Quantum energy of scalar vibrations on the dual martini lattice at T = 1/4

The infinite dual martini lattice has sites A and B in each cell (r₁,r₂). The bonds are A–A(1,0), A–A(0,1), A–A(1,−1), A–B, A–B(−1,0), A–B(0,−1) and their translates, where a bare letter means cell 0. Each site has one displacement u, with mass 1 on A and 4 on B. Bonds have energy ½κ(u − u′)², with κ = 1 on every bond. With ħ and Boltzmann's constant 1, bound W, the excess of the quantum over the classical mean energy per mode.

Bounds are rounded outwards (lower ones down, upper ones up), and the gaps between them come from the printed numbers.

W is the mean of g = T(y coth y − 1), y = 2√x, over the eigenvalues x = ω² of D, the matrix of force constants with each row divided by the mass of its site. As a sum of 2Tx/(x + ν²) over Matsubara frequencies ν, g(x) has derivatives of alternating sign. The absolute entries of D map the site weights (6, 1) to (93, 21/4), at most 31/2 times as much, so x ≤ 31/2.

Site A has three springs to mass 4 and six springs to mass 1, so Dᵢᵢ = 9 and (D²)ᵢᵢ = 9² + 3×1/4 + 6×1 = 351/4.
Site B has three springs to mass 1, so Dᵢᵢ = 3/4 and (D²)ᵢᵢ = (3/4)² + 3×1/4 = 21/16.

For k = 0, 1, …, the moments mₖ = ⟨xᵏ⟩ begin 1, 39/8, 1425/32, 57399/128, 2385825/512, 101096679/2048. The means of (31/2 − x)xᵏ begin 85/8, 993/32, 30951/128, 1172913/512, 46824471/2048.

A Gauss, Radau or Lobatto rule replaces the spectrum by a few weighted nodes with the same moments up to order K, fixing none, one or both ends of x's range as nodes. The others are the roots of a polynomial that is orthogonal under the weight which vanishes at those ends. The rule integrates a Hermite interpolant of g, whose remainder has one sign, so rules with a node at 0 give lower bounds and the others upper bounds.
K = 1: Lobatto gives (85/124) g(0) + (39/124) g(31/2), so W ≥ 0.540.
   Gauss gives g(39/8), so W ≤ 0.855.
K = 2: Radau gives (443/950) g(0) + (507/950) g(475/52), so W ≥ 0.673.
   Radau gives 0.8446 g(993/340) + 0.15537 g(31/2) ≈ 0.5121 + 0.2670, so W ≤ 0.780.
K = 3: Lobatto gives 0.4286 g(0) + 0.51666 g(7.792) + 0.054774 g(31/2) ≈ 0 + 0.592 + 0.094, so W ≥ 0.686.
   Gauss, from the roots of 1772x² − 19741x + 17328, gives 0.5754 g(0.9606) + 0.4246 g(10.18) ≈ 0.150 + 0.571, so W ≤ 0.721.
K = 4: Radau, from the roots of 11552x² − 156300x + 365123, gives 0.3220 g(0) + 0.30063 g(3.002) + 0.37732 g(10.528) ≈ 0 + 0.1858 + 0.5178, so W ≥ 0.703.
   Radau, from the roots of 1096524x² − 11493877x + 8614092, gives 0.5512 g(0.8124) + 0.4338 g(9.670) + 0.01503 g(31/2) ≈ 0.1245 + 0.5660 + 0.0258, so W ≤ 0.717.
K = 5: Lobatto, from the roots of x² − 12.327x + 22.232, gives 0.27713 g(0) + 0.31340 g(2.1940) + 0.40236 g(10.133) + 0.0071125 g(31/2) ≈ 0 + 0.1550 + 0.5398 + 0.0122, so W ≥ 0.7070.
   Gauss, from the roots of 3762736x³ − 69404040x² + 324958459x − 180846360, gives 0.5112 g(0.6413) + 0.197267 g(6.8285) + 0.291578 g(10.9753) ≈ 0.09422 + 0.20844 + 0.41009, so W ≤ 0.7128.

Gaps are relative to the last row's midpoint, W ≈ 0.712, and some odd K are skipped.
K | W ≥ | W ≤ | gap/W
6 | 0.7112 | 0.7125 | 0.18%
7 | 0.71171 | 0.71226 | 0.077%
8 | 0.71208 | 0.71222 | 0.020%
10 | 0.712132 | 0.712161 | 0.0041%
12 | 0.7121378 | 0.7121418 | 0.00056%
14 | 0.71213951 | 0.71214001 | 7.0×10⁻⁵%
These rules and 20 exact moments took 0.09 s. The Wigner–Kirkwood series begins 13/8 − 95/24 + 19133/1260 − 31811/504 ≈ −50.27, with growing terms. At K = 8, knowing only x ≤ 31 gives W ≤ 0.71224, and having no ceiling W ≤ 0.71226, which multiply the gap by 1.1 and 1.3.

The derivatives of √x and ln x alternate too, so the K = 14 rules put the zero-point energy per mode at 0.9408 ≤ ⟨ω⟩/2 ≤ 0.9427. For the classical free energy T⟨ln(ω/T)⟩ they give only the upper bound 0.4486, since the lower rule has a node at ω = 0.